The one-dimensional soft-Coulomb model of H₃⁺

Two electrons on a continuous line repel by w(r) = 1/√(r² + 1), in atomic units. Fixed nuclei of charges 1, 1 and 1 at x = −4, 0 and 4 attract each with v(x) = −1/√((x + 4)² + 1) − 1/√(x² + 1) − 1/√((x − 4)² + 1). E is the lowest singlet. Nuclear repulsion is not included.

Bounds, including those on v, orbital energies and Onsager's cost, are rounded outwards (lower ones down, upper ones up). Gaps come from the printed numbers.

Cutting the line at ±11 with Neumann conditions can only lower E, and v ≥ −0.299 outside. With one or two electrons out there, their repulsion dropped and the rest bounded as below, the energy is at least −1.214 − 0.299 = −1.513 or −2 × 0.299 = −0.598. So a lower bound for |x| < 11 holds on the whole line, up to −1.513.

At the nuclei, v(0) = −1/√17 − 1 − 1/√17 = −1.485 and v(4) = −1/√65 − 1/√17 − 1 = −1.367. Inside the cuts, orbitals 1 to 5 have energies of at least −1.214, −1.077, −0.996, −0.699, −0.526. Dropping w gives E ≥ −2 × 1.214 = −2.428.

Onsager: w is positive definite, so the two electrons with countercharges 0.5, 0.7 and 0.5 at −4, 0 and 4 have energy ≥ 0, self-terms included. In place of their repulsion, v becomes −0.5/√((x + 4)² + 1) − 0.3/√(x² + 1) − 0.5/√((x − 4)² + 1), at a cost of ½(2 + 0.5² + 0.7² + 0.5²)w(0) + 0.7w(4) + 0.25w(8) ≤ 1.696. The new levels inside the cuts give E ≥ −2 × 0.482 − 1.696 = −2.660, worse than dropping w.

A preliminary trial state gives E ≤ −2.07. Bazley's inequality w ≥ P[P(w + c)⁻¹P]⁻¹P − c holds for any projection P and shift c > 0. If P keeps the orbital products with energy under the cutoff −2.07 + c, all others stay at or above −2.07, and a finite matrix gives the bound. For the orbitals (1,1) alone, ⟨w⟩ ≈ 0.561 would become 1/1.286 − 0.3 ≈ 0.478 at c = 0.3. The cutoff −1.77 keeps eight singlets and gives −2.075. The final trial state's main configurations in the first eight orbitals have these uncertified weights.
orbitals | energy | in that matrix's lowest state | in the final trial state
(1,1) | −2 × 1.214 = −2.428 | 0.4351 | 0.4316
(1,3) | −1.214 − 0.996 = −2.210 | 0.3345 | 0.3355
(2,2) | −2 × 1.077 = −2.154 | 0.2282 | 0.2293
(3,3) | −2 × 0.996 = −1.992 | 0.0019 | 0.0020
(1,5) | −1.214 − 0.526 = −1.740 | left out | 0.0011
(2,4) | −1.077 − 0.699 = −1.776 | 0.0003 | 0.0003
all others | – | under 0.0005 | 0.0002

Rayleigh–Ritz with walls at ±11 gives upper bounds, and gaps are relative to w's effect, 0.353.
c | cutoff | Neumann states | lower | upper | gap
0.3 | −1.77 | 8 | −2.0749 | −2.0736 | 0.37%
1 | −1.07 | 28 | −2.074608 | −2.074540 | 0.019%
3 | 0.93 | 113 | −2.0745864 | −2.0745784 | 0.0023%
Neumann cuts at ±6 give −2.117 inside and −1.928 outside, and walls there give −2.036. Neumann cuts at ±8 give −2.076 inside and −1.664 outside, and walls there give −2.073. Altogether −2.0745864 ≤ E ≤ −2.0745784.

Moving the three nuclei gives:
spacings | nuclear repulsion | that plus E
3, 3 | 2w(3) + w(6) = 0.7969 | [−1.54784, −1.54783]
3.5, 3.5 | 2w(3.5) + w(7) = 0.6909 | [−1.50419, −1.50418]
4, 4 | 2w(4) + w(8) = 0.60910598 | [−1.4654805, −1.4654724]
4.5, 4.5 | 2w(4.5) + w(9) = 0.5443 | [−1.43327, −1.43326]
5.5, 5.5 | 2w(5.5) + w(11) = 0.4483 | [−1.38836, −1.38835]
The total rises at each step outwards.